A renormalized lower bound for the spin-1 XX chain with a field along z

Each site n ∈ ℤ has a spin Sₙ of length 1 (ħ = 1), and

H = Σₙ [SˣₙSˣₙ₊₁ + SʸₙSʸₙ₊₁ − Sᶻₙ].

Bound the ground-state energy per site, e, by consistent marginals that a matrix-product tensor compresses.

Bounds are rounded outwards (lower ones down, upper ones up). Gaps come from the printed numbers.

Turning every second spin by π about z makes the summand −SˣₙSˣₙ₊₁ − SʸₙSʸₙ₊₁ − Sᶻₙ, and all below is in that frame. Take the matrix-product state with A(+) = [[10, 4], [−4, 5]], A(0) = [[−9, 3], [−3, −4]] and A(−) = [[3, −3], [3, −2]]. On the entries 11, 12, 22 of a symmetric M, its transfer map M → ΣAMAᵀ is [[190, 8, 34], [−4, 46, 14], [34, −28, 45]], with leading eigenvalue 197.57. Contracting with the left and right fixed points [[0.817, 0.005], [0.005, 0.183]] and [[0.817, −0.005], [−0.005, 0.183]] (shown rounded) gives ⟨SˣₙSˣₙ₊₁⟩ = 0.64260, ⟨SʸₙSʸₙ₊₁⟩ = 0.22098 and ⟨Sᶻₙ⟩ = 0.45376, so e ≤ −1.3173. Bond dimension χ = 48 gives e ≤ −1.3265. The best product state found has −1.2500, which puts the correlation energy at about 0.0765. Gaps to −1.3265, in brackets below, are fractions of that.

Minimizing the energy over density matrices of a window whose left and right marginals agree gives e ≥ −1.50001 on 2 sites (227%), −1.413 on 3 (113%), −1.367 on 4 (53%) and −1.357 on 5 (40%), the last in 2 s.

Beyond four sites, keep only ω = (1⊗W⊗1)ρ(1⊗W⊗1)ᵀ, of side 9χ², where W sends the inner spins to the product of their matrices: ++ → [[84, 60], [−60, 9]], +0 → [[−102, 14], [21, −32]], +− → [[42, −38], [3, 2]], 0+ → [[−102, −21], [−14, −32]], 00 → [[72, −39], [39, 7]], 0− → [[−18, 21], [−21, 17]], −+ → [[42, −3], [38, 2]], −0 → [[−18, 21], [−21, 17]], −− → [[0, −3], [3, −5]], and so on. If R and L multiply in one more spin's matrix on the right and on the left, the next length's ω′ ⪰ 0 has tr_right ω′ = (1⊗R)ω(1⊗R)ᵀ and tr_left ω′ = (L⊗1)ω(L⊗1)ᵀ. The state is also averaged over the rotation by π about z, which the four-site ρ must respect. The true state meets all these conditions whatever the tensor, so each entry below is a lower bound on e. A column ends when it stalls, closes the gap or grows costly.

sites | side of ρ | the tensor above | a χ = 3 tensor with energy −1.3243
6 | 729 | −1.347 (27%), 0.2 s | −1.344 (23%), 2 s
8 | 6561 | −1.341 (19%), 0.3 s | −1.337 (14%), 5 s
12 | 3¹² | −1.337 (14%), 0.5 s | −1.3321 (7.3%), 9 s
16 | 3¹⁶ | −1.3359 (12%), 1 s | −1.3304 (5.1%), 18 s
24 | 3²⁴ | −1.3355 (12%), 2 s | −1.3294 (3.8%), 26 s
32 | 3³² | −1.3355 (12%), 2 s | not run

Compression leaves a gap of 0.0029 at best in this table, 11 times smaller than the 0.0305 of five full sites. A random χ = 2 tensor gives −1.348 (28%) on 12 sites. Altogether −1.3294 ≤ e ≤ −1.3265. The lower bound comes from the table's entry for 24 sites and χ = 3, and the upper from the state with χ = 48, by separate certificates that are not printed.

uncertified mean, in the turned frame | optimum on 24 sites, χ = 3 | a trial state of large χ
SˣₙSˣₙ₊₁ | 0.4567 | 0.4803
SʸₙSʸₙ₊₁ | 0.4454 | 0.4173
Sᶻₙ | 0.4272 | 0.4290